Quantum bond vibrations in a C₃₀H₁₈ skeleton with seven six-membered rings

In a Su–Schrieffer–Heeger model without Coulomb terms, 30 π electrons in all, each of spin ½, move on 30 carbon atoms, bonded along 1–2–3–4–5–6–7–8–9–10–11–12–13–14–1, 3–12, 6–11, 7–22–21–20–19–8, 9–18–17–16–15–10, 20–26–25–24–23–21, 24–30–29–28–27–25. The one-electron matrix h has −t on each of the 36 bonds, and each t is the coordinate of its own untruncated oscillator, with the potential (t − 1)²/κ and the quantum ω. In units of an unstrained bond's hopping, κ = 0.4 and ω = 0.2. Enclose the ground energy E, counted from the free oscillators' zero-point energy.

Bounds are rounded outwards (lower ones down, upper ones up), and both terms of a bond's energy are rounded so as to lower it. The tables' gaps come from the printed numbers.

At t = 1, det(x + h) = (x − 1)(x + 1)(x² − 2)²(x²⁴ − 31x²² + 413x²⁰ − 3107x¹⁸ + 14596x¹⁶ − 44755x¹⁴ + 91055x¹² − 122676x¹⁰ + 107430x⁸ − 58793x⁶ + 18696x⁴ − 2994x² + 169). The occupied Hückel levels are −2.597, −2.382, −2.177, −1.979, −1.753, −1.512, −1.414, −1.414, −1.196, −1.129, −1.000, −0.909, −0.755, −0.591, −0.336, which before rounding give −42.290. A Lewis structure that doubles 1–14, 2–3, 4–5, 6–11, 7–22, 8–19, 9–18, 10–15, 12–13, 16–17, 20–26, 21–23, 24–30, 25–27, 28–29, at t = 1.4, gives E ≤ −15·2.4 = −36.

At any geometry the electrons' energy is at least −tr|X|, with X = h − μ, and tr|X| ≤ tr(A + XA⁻¹X)/2 for every matrix A > 0. That is quadratic in the t's, so H lies above a set of softened harmonic oscillators. For μ = 0 and a diagonal A, each atom adds −A/2. A bond gains −ct², with c the mean of 1/A on its two atoms, and its ground energy is −c/(1 − κc) + (ω/2)(√(1 − κc) − 1).
A = 2, as in McClelland's bound, gives E ≥ −30·1 − 36(0.625 + 0.0106) = −52.8816. Better, take A = 1.8 on the 18 atoms with two bonds and 2.2 on the twelve atoms with three bonds:
ten bonds of type 2–2: c = 5/9, 1 − κc = 7/9, energy −0.7143 − 0.0119
16 bonds of type 2–3: c = 50/99, 1 − κc = 79/99, energy −0.633 − 0.0107
ten bonds of type 3–3: c = 5/11, 1 − κc = 9/11, energy −0.5556 − 0.0096
So E ≥ −(18·1.8 + 12·2.2)/2 − 10·0.7262 − 16·0.6437 − 10·0.5652 = −52.6132.

From above, relaxing the bonds to t = 1 + κp, with p the bond order, moves the levels to −3.16, −2.92, −2.69, −2.45, −2.18, −1.87, −1.77, −1.75, −1.48, −1.37, −1.26, −1.15, −0.94, −0.77, −0.46, at an elastic cost of 5.102. From the unrounded levels, that determinant gives E ≤ −47.378, and mixing in states with one phonon and one electron–hole pair gives E ≤ −47.518 (60 ms). The unrounded levels' HOMO–LUMO gap goes from 0.672 to 0.915. The tables give upper minus lower bound relative to the upper bound's gain over Hückel, here 5.228. The choice A = |X|, with μ at the Fermi level, makes the inequality exact at one geometry. At the relaxed one its diagonal is 1.68, 1.62, 1.97, 1.62, 1.64, 1.91, 1.93, 1.93, 1.92, 1.94, 1.87, 1.94, 1.63, 1.68, 1.63, 1.68, 1.67, 1.64, 1.54, 1.97, 1.97, 1.54, 1.52, 1.97, 1.97, 1.52, 1.61, 1.67, 1.67, 1.61. The first two rows are worked above, and each later bound is a separate certificate with a full matrix A.
A | E ≥ | gap
a number | −52.8816 | 103%
by number of bonds | −52.6132 | 97%
|X| with every t ≈ 1.23 | −48.008 | 9.4%
|X| at the relaxed geometry | −47.953 | 8.3%
optimized (20 ms) | −47.943 | 8.1%

At the relaxed geometry the comparison potential touches the true one and is convex, so for classical nuclei that geometry is the global minimum (to 10⁻⁶ in energy). The optimized A leaves frequencies of 0.77 to 0.91 times ω. Against the determinant it loses 0.565, 1.7% of that in the potential's minimum and 98.3% in zero-point energy, while the phonon admixture gains 0.140. Uncertified:
bonds | Hückel p | relaxed t | mean t in the lower bound
1–2 | 0.72 | 1.29 | 1.29
1–14, 9–18 | 0.61 | 1.24 | 1.24
2–3, 19–20, 21–22 | 0.56 | 1.22 | 1.22
3–4, 24–30, 25–27 | 0.53 | 1.21 | 1.21
3–12 | 0.53 | 1.22 | 1.21
4–5, 27–28, 29–30 | 0.74 | 1.30 | 1.30
5–6 | 0.55 | 1.22 | 1.22
6–7, 8–9 | 0.43 | 1.16 | 1.16
6–11 | 0.60 | 1.25 | 1.24
7–8 | 0.50 | 1.19 | 1.19
7–22 | 0.66 | 1.27 | 1.27
8–19 | 0.67 | 1.28 | 1.27
9–10 | 0.56 | 1.23 | 1.22
10–11 | 0.44 | 1.17 | 1.17
10–15, 20–26, 21–23 | 0.60 | 1.24 | 1.24
11–12 | 0.50 | 1.20 | 1.20
12–13 | 0.57 | 1.23 | 1.22
13–14 | 0.71 | 1.29 | 1.29
15–16 | 0.69 | 1.28 | 1.28
16–17 | 0.64 | 1.25 | 1.25
17–18 | 0.69 | 1.28 | 1.27
20–21 | 0.47 | 1.19 | 1.19
23–24, 25–26 | 0.61 | 1.25 | 1.24
24–25 | 0.48 | 1.19 | 1.19
28–29 | 0.58 | 1.22 | 1.22

one change | range of relaxed t | E ≥, relaxed A | E ≥, optimized A | E ≤ | gap
ω = 0.03 | as above | −47.465 | −47.465 | −47.401 | 1.3%
ω = 0.3 | as above | −48.240 | −48.217 | −47.577 | 12%
ω = 0.5 | as above | −48.814 | −48.755 | −47.682 | 20%
ω = 1 | as above | −50.250 | −50.041 | −47.887 | 38%
κ = 0.1 | 1.04 to 1.07 | −43.720 | −43.719 | −43.601 | 9.0%
κ = 0.2 | 1.08 to 1.15 | −45.139 | −45.136 | −44.909 | 8.7%
κ = 0.3 | 1.12 to 1.23 | −46.550 | −46.543 | −46.214 | 8.4%
κ = 1.2 | 1.42 to 1.97 | −59.016 | −58.973 | −57.934 | 6.6%
κ = 1.5 | 1.50 to 2.25 | −63.127 | −63.071 | −61.851 | 6.2%